Bounds on the spread of a 1a″ hole in trans-nitrous acid

trans-Nitrous acid, HONO, is a chain H–O–N–O′ with dihedral angle τ (0° is cis), with z pointing from O to N and H in the yz plane on the +y side. It has O–H = 0.97 Å, O–N = 1.40 Å, O′–N = 1.17 Å, ∠HON = 103°, ∠O′NO = 111° and τ = 180°. Ĥ is the Coulomb Hamiltonian of 8 electrons (16 more are frozen) in 8 orbitals: 1a″² 9a′² 2a″² 10a′² of Hartree–Fock (RHF) in cc-pVDZ, and the span of their 4 most occupied MP2 natural virtuals. Its rounded integrals define a finite-basis problem, not the continuum one. Energies are in eV, with totals counted from E(RHF) = −204.658 Eh. The Fock levels are 1a″ −18.52 (40% on N), 9a′ −16.73 (47% on O), 2a″ −14.12 (67% on O), 10a′ −12.26 (46% on O′), 3a″ 5.82 (55% on N), 11a′ 15.62 (52% on N), 12a′ 28.83 and 4a″ 32.06. Percentages are uncertified weights of orbitals on atoms and, below, of vectors in excitations i → a of the RHF determinant (only the largest are listed).

ψ is the lowest of 900 ¹A′ states (in Cs). An electron is suddenly removed from 1a″. Bound the probability F(t) that the ion is left less than t above ψ, from k Lanczos steps on the normalized hole state. Their diagonal and off-diagonal elements a_k and b_k are fixed by its first 2k energy moments (ψ comes from an untimed, verified diagonalization). Bounds are rounded outwards. Widths are taken from the printed bounds; other table entries, intermediate steps and diagnostics use unrounded values.

The 1a″ spin orbital has occupation 0.9783, and its hole spreads over 1176 ²A″ states with mean a₁ = 19.203, against Koopmans' 18.52. The variance, b₁² = 5.981², is 31% 2a″ 10a′ → 11a′, 21% 2a″² → 3a″ and 14% 9a′ 2a″ → 12a′. By Cantelli, F(11) ≤ 5.981²/(5.981² + 8.203²) ≈ 0.348 and F(35) ≥ 15.797²/(5.981² + 15.797²) ≈ 0.874.

With a₂ = 44.103 and b₂ = 16.901, the orthonormal polynomials at t = 23 are p₁ = 3.797/5.981 = 0.6348 and p₂ = (−21.103×0.6348 − 5.981)/16.901 = −1.1465. So a line at 23 can hold at most 1/(1 + 0.6348² + 1.1465²) ≈ 0.368. It does so when the Lanczos matrix is extended to 3×3 with the diagonal element 23 − 16.901×0.6348/(−1.1465) ≈ 32.4, which gives the rounded weights 0.6152 at 15.9, 0.3679 at 23 and 0.0168 at 56.8. By the Chebyshev–Markov–Stieltjes inequalities, its weight below t, without and with that line, encloses the true one: F(23) is in [0.615, 0.984]. No gap is needed.

The chain goes on with (a, b) = (54.9, 26.2), (71.9, 28.3), …, and 32 steps take 55 ms. The table bounds F(t), and its last row the most that any cell of a fine partition of the energy axis can hold:
t | k = 1 | k = 2 | k = 4 | k = 8 | k = 16 | k = 32
11 | [0, 0.348] | [0, 0.121] | [0, 0.028] | [0, 0.007] | [0, 0.001] | [0, 0.001]
15 | [0, 0.670] | [0, 0.450] | [0, 0.264] | [0, 0.204] | [0.025, 0.034] | [0.026, 0.028]
17 | [0, 0.881] | [0, 0.840] | [0, 0.832] | [0.017, 0.775] | [0.026, 0.714] | [0.026, 0.108]
19 | [0, 0.999] | [0.060, 0.976] | [0.296, 0.933] | [0.380, 0.911] | [0.756, 0.784] | [0.770, 0.772]
21 | [0.082, 1] | [0.383, 0.981] | [0.596, 0.951] | [0.653, 0.933] | [0.767, 0.812] | [0.770, 0.775]
23 | [0.287, 1] | [0.615, 0.984] | [0.720, 0.965] | [0.774, 0.946] | [0.817, 0.938] | [0.872, 0.932]
27 | [0.629, 1] | [0.805, 0.988] | [0.825, 0.983] | [0.865, 0.970] | [0.928, 0.941] | [0.934, 0.937]
35 | [0.874, 1] | [0.906, 0.997] | [0.927, 0.992] | [0.945, 0.987] | [0.961, 0.985] | [0.972, 0.982]
any one line | ≤ 1 | ≤ 0.97 | ≤ 0.90 | ≤ 0.78 | ≤ 0.75 | ≤ 0.75

Diagonalization (uncertified) finds the main lines 0.027 at 12.92 (86% 2a″ hole), 0.74 at 17.05 (69% 1a″ hole), 0.12 at 22.20 (34% 2a″² → 3a″) and 0.040 at 23.38 (66% 9a′ 10a′ → 3a″). The widest interval left, at t = 17, is 0.05 eV from the line at 17.05. By k = 32, at least 25% of the 1a″ hole is provably outside its strongest line.

For each hole, the same bounds on F at a window's two ends bound the weight in it:
hole | occupation | a₁ | b₁ | k | heaviest Ritz line | window | weight in it
1a″ | 0.978 | 19.20 | 5.98 | 32 | 0.742 at 17.05 | 15 to 19 | [0.743, 0.745]
9a′ | 0.994 | 17.07 | 5.37 | 32 | 0.906 at 15.79 | 14 to 18 | [0.905, 0.906]
2a″ | 0.974 | 14.96 | 7.60 | 32 | 0.904 at 12.92 | 11 to 15 | [0.903, 0.905]
10a′ | 0.987 | 12.69 | 4.74 | 32 | 0.962 at 11.85 | 10 to 14 | [0.962, 0.963]